A donor in an oblate valley

The masses along x, y and z are 1, 1 and 0.5. In effective atomic units H = ½p_x² + ½p_y² + p_z² − 1/r. Enclose E, the lowest level with L_z = m = 2 and odd parity under z → −z, in the 3D continuum.

Bounds are rounded outwards (lower ones down, upper ones up). Gaps and percentages come from the printed numbers.

Lowering every inverse mass to 1 leaves a Coulomb level with n = 4, so E ≥ −1/(2·1·4²) ≥ −0.03125. The kinetic energy contains ½(p_x² + p_y² + p_z²) and ½p_z². Each can take part of the charge, as a Coulomb problem in 3 and 1 dimensions with n ≥ 4 and 1. Shares in the ratio 16 : 1 give E ≥ −1/34 ≥ −0.02942. From above, the trial function r³ e^(−λr) with nℓ = 4f has ⟨H⟩ = (2/3)λ² − 0.25λ, and λ = 0.19 gives E ≤ −0.02343.

To prove E ≥ ε, show that H − ε has no negative eigenvalue. For a share t of the kinetic energy, write H − ε = [t(p² + λ²)/2 − 1/r] + W. The bracket is diagonal in the Sturmians, which are Coulomb functions with the common exponent λ and ⟨1/r⟩ = 1. Its entries are tλn − 1, with n = radial nodes + ℓ + 1, so only the first few are negative. W is a sum of squares ‖Xψ‖². Projecting each Xψ on a few Sturmians can only lower it, and leaves a finite matrix (Bazley–Fox).

Take t = 1, λ = 0.23 and ε = −0.02646, so that W = 0.5p_z² + 0.00001. Drop the last term, which is positive. Let c₁ to c₉ be ψ's coefficients on (nℓ) = 4f, 5f, 6f, 6h, 7f, 7h, 8f, 8h, 8k. The bracket is nonnegative on all others, and on these it gives
  −0.08c₁² + 0.15c₂² + 0.38c₃² + 0.38c₄² + 0.61c₅² + 0.61c₆² + 0.84c₇² + 0.84c₈² + 0.84c₉².
Projected on n ≤ 7, the term in p_z² adds
  0.1529(c₁ + 0.3453c₂ − (3/128)c₃ − (21√5/64)c₄ − 0.04992c₅ − 0.2471c₆ − 0.02365c₇ − 0.09000c₈)²
  + 0.1685(c₂ + (22√2/75)c₃ + 0.03373c₄ − 0.1446c₅ − 0.7157c₆ − 0.06851c₇ − 0.2607c₈)²
  + 0.1687(c₃ + (2√5/55)c₄ + (√30/20)c₅ + (√15/110)c₆ − (√330/110)c₇ − 0.6284c₈)²
  + 0.2061(c₄ + (7√3/138)c₆ − 0.07877c₈ − 0.8196c₉)²
  + 0.1054(c₅ + (√2/11)c₆ + (2√11/11)c₇ + (√13/11)c₈)²
  + 0.07159(c₆ + (√26/13)c₈ + 0.2073c₉)²
  + 0.05750(c₇)²
  + 0.05750(c₈)²
  + 0.05750(c₉)².
The sum has the diagonal 0.0729, 0.337, 0.578, 0.670, 0.732, 0.781, 0.941, 1.00, 1.04. Eliminating c₉ down to c₁ gives the pivots 1.04, 1.00, 0.940, 0.777, 0.727, 0.640, 0.557, 0.305, 0.046. With no negative pivots, E ≥ −0.02646.

Now every square is projected on n ≤ N + 1. The upper bound is Rayleigh–Ritz's on n ≤ N, with its own λ, and both are checked in interval arithmetic.
N | functions | λ | t | lower | upper | gap/binding | seconds, given λ
4 | 1 | 0.25 | 0.79 | −0.02481 | −0.02333 | 0.061 | 0.02
5 | 2 | 0.2 | 0.99997 | −0.02452 | −0.02343 | 0.045 | 0.02
6 | 4 | 0.25 | 0.77 | −0.024270 | −0.024175 | 0.0039 | 0.02
8 | 9 | 0.25 | 0.77 | −0.0242475 | −0.0242430 | 1.9e-4 | 0.02
10 | 16 | 0.3 | 0.53 | −0.02424525 | −0.02424497 | 1.2e-5 | 0.02
13 | 30 | 0.3 | 0.53 | −0.024245128 | −0.024245106 | 9.1e-7 | 0.02
The binding energy obeys 0.024245106 ≤ −E ≤ 0.024245128, and relative gaps use its lower end. The earlier lower bounds fall short of the best upper one by 29% (heaviest mass), 21% (split charge) and 9.1% (the worked projection).

At N = 10 and ε = −0.02424525, W = 0.235(p_x² + p_y²) + 0.735p_z² + 0.00039525. Without the term in p_x² + p_y², the bound is −0.035; without p_z², the bound is −0.038.

Keeping only the lowest angular momenta (up to max ℓ + 1 in the projections), at N = 10 and the same λ, with t searched afresh:
max ℓ | its weight in ψ at N = 13 (uncertified) | lower | upper
3 | 0.9612 | −0.02508 | −0.02343
5 | 0.0377 | −0.024270 | −0.024208
7 | 0.0011 | −0.02424587 | −0.0242438

The best Ritz function's moments (uncertified), with the first trial's in brackets, are ⟨1/r⟩ ≈ 0.0485 (0.0475), ⟨x² + y²⟩ ≈ 341 (416), ⟨z²⟩ ≈ 261 (208), ⟨p_x² + p_y²⟩ ≈ 0.0291 (0.0241) and ⟨p_z²⟩ ≈ 0.00969 (0.0120).

Other levels, bounded the same way:
sector | level | lower | upper | level − E ≥ | ≤
m = 0, even in z | 1 | −0.390903 | −0.390879 | −0.366658 | −0.366633
m = 0, odd in z | 1 | −0.080815 | −0.080808 | −0.056570 | −0.056562
m = 1, even in z | 1 | −0.107280 | −0.107279 | −0.083035 | −0.083033

The sector's lowest level of H + gp_z² is concave in g, and its slope is the mean ⟨p_z²⟩. So the chords between lower bounds at ±g and E ≤ −0.024245106 enclose that mean.
g | lower at g | lower at −g | mean ≥ | ≤
0.3 | −0.021757379 | −0.027786849 | 0.0082 | 0.0119
0.03 | −0.023959350 | −0.024540971 | 0.00952 | 0.00987
0.003 | −0.024216107 | −0.024274249 | 0.009666 | 0.009715